Delsarte–Yudin bounds for 31 axes on ℝP² with the double-Gaussian potential exp(−2.5r²) − 0.25 exp(−0.625r²)

N = 31 undirected axes in ℝ³ act as classical particles. Two at an angle θ have the distance r = sin θ. The energy E sums exp(−2.5r²) − 0.25 exp(−0.625r²) over all 465 pairs, and E₀ is its minimum. Particles may coincide.

Bounds, including those on the energy's second difference in N, are rounded outwards (lower ones down, upper ones up). Gaps and the slack on the trial come from the printed bounds.

Write exp(−2.5r²) − 0.25 exp(−0.625r²) as f(t), with t = cos²θ. The zonal polynomials of ℝP² are P₁ = (3t − 1)/2, P₂ = (35t² − 30t + 3)/8, P₃ = (231t³ − 315t² + 105t − 5)/16, P₄ = (6435t⁴ − 12012t³ + 6930t² − 1260t + 35)/128, P₅ = (46189t⁵ − 109395t⁴ + 90090t³ − 30030t² + 3465t − 63)/256, … By the addition theorem, each structure factor S_k = 1 + (2/31) Σ_pairs P_k(t) is a sum of squares. For h = Σ c_k P_k,
E = 480.5 c₀ − 15.5 h(1) + Σ_pairs (f − h) + 15.5 Σ_(k≥1) c_k S_k,
so E₀ ≥ 480.5 c₀ − 15.5 h(1) if h ≤ f and c₁, c₂, … ≥ 0. Numerically f = 0.0885 + 0.401 P₁ + 0.198 P₂ + 0.0516 P₃ + 0.00933 P₄ + 0.00130 P₅ + 0.000148 P₆ + (1.43×10⁻⁵) P₇ + (1.19×10⁻⁶) P₈ + … No coefficient with 1 ≤ k ≤ 20 is below −10⁻⁵.

Linear programs find h, and interval arithmetic proves h ≤ f. The dual optimum (uncertified) gives a particle w partners at each contact point t, and its first negative S_k shows the least degree worth trying next.
degree | t (w) with w ≥ 0.01 | f(t) | lower bound | next S_k ≤ −0.002 (k ≤ 30) | seconds
1 | 0.311 (30) | 0.016 | 7.5 | S₂ = −10 | 0.1
2 | 0 (13.2), 0.557 (16.8) | −0.052, 0.141 | 25.97 | S₃ = −7.7 | 0.08
3 | 0.105 (19.3), 0.683 (10.7) | −0.036, 0.248 | 30.221 | S₄ = −5.8 | 0.09
4 | 0 (8.3), 0.258 (14.1), 0.747 (7.6) | −0.052, −0.001, 0.318 | 30.8338 | S₅ = −3.9 | 0.1
5 | 0.047 (13.2), 0.369 (10.6), 0.777 (6.2) | −0.045, 0.038, 0.355 | 30.89223 | S₆ = −1.4 | 0.1
7 | 0 (4.9), 0.102 (10.2), 0.407 (9.1), 0.783 (5.8) | −0.052, −0.037, 0.054, 0.363 | 30.89456 | S₉ = −4.1 | 0.1
9 | 0.023 (8.9), 0.153 (6.9), 0.419 (8.4), 0.784 (5.8) | −0.049, −0.027, 0.06, 0.364 | 30.89463 | S₁₀ = −3.0 | 0.1
12 | 0 (1.4), 0.028 (6.6), 0.111 (6), 0.334 (6.4), 0.483 (4), 0.786 (5.6) | −0.052, −0.048, −0.035, 0.024, 0.094, 0.367 | 30.89470 | S₁₇ = −1.1 | 0.1
30 | 0.0004 (1), …, 0.135 (2.3), 0.336 (6.3), 0.483 (4), 0.786 (5.6) | −0.052, …, −0.031, 0.025, 0.094, 0.367 | 30.89470 | – | 0.3

The best of 300 descents has, numerically, the point group D5d, 6 kinds of site (10 + 5 + 5 + 5 + 5 + 1) and the Delaunay coordinations 5 (×11), 6 (×15), 7 (×5), with t from 0.001 to 0.815. Its S_k start 2×10⁻⁸, 8×10⁻⁷, 0.00013, 0.0037, 0.029, 0.15, 4.3, 1.4. Its verified energy gives 30.89470 ≤ E₀ ≤ 30.89626. Random positions average 41.15, so the correlation energy (the amount that the upper bound saves) is 10.25. Relative to the correlation energy, the gap is 228% at degree 1, 48% at 2, 6.6% at 3, 0.61% at 4, 0.039% at 5, 0.017% at 7, 0.016% at 9, 0.015% at 12 and 0.015% at 30.

A short certificate is exactly
h = 0.088475 + 0.40111 P₁ + 0.19786 P₂ + 0.05152 P₃ + 0.00925 P₄ + 0.00124 P₅ + 0.00011 P₆,
with h ≤ f proved on 10 subintervals. It has h(1) = 0.749565 against f(1) = 0.75, so E₀ ≥ 30.89398. Its slack on the trial is 0.00228. From unrounded values, the S_k supply 63.7% of that, including S₃ (4.6%), S₄ (23.0%), S₅ (24.8%) and S₆ (11.2%). The table shares out the rest, assigning the trial's pairs to the nearest local minimum of f − h.
t | P₁, P₂, P₃, P₄, P₅, P₆ | f | h | pairs | share of slack
0.126 | −0.311, −0.028, 0.231, −0.282, 0.199, −0.04 | −0.032302 | −0.032303 | 225 | 22.1%
0.431 | 0.147, −0.429, 0.015, 0.309, −0.09, −0.232 | 0.065927 | 0.065926 | 145 | 6.9%
0.775 | 0.663, 0.096, −0.331, −0.384, −0.116, 0.201 | 0.352579 | 0.352579 | 95 | 7.3%

The same h gives E₀ ≥ 0.0442375N² − 0.3747825N for every N.
N | lower | upper
29 | 26.33504 | 26.33927
30 | 28.57027 | 28.57254
31 | 30.89398 | 30.89626
32 | 33.30616 | 33.30796
33 | 35.80681 | 35.80858
With the best bounds for 31, this puts E₀(32) − 2E₀(31) + E₀(30) between 0.0839 and 0.0911.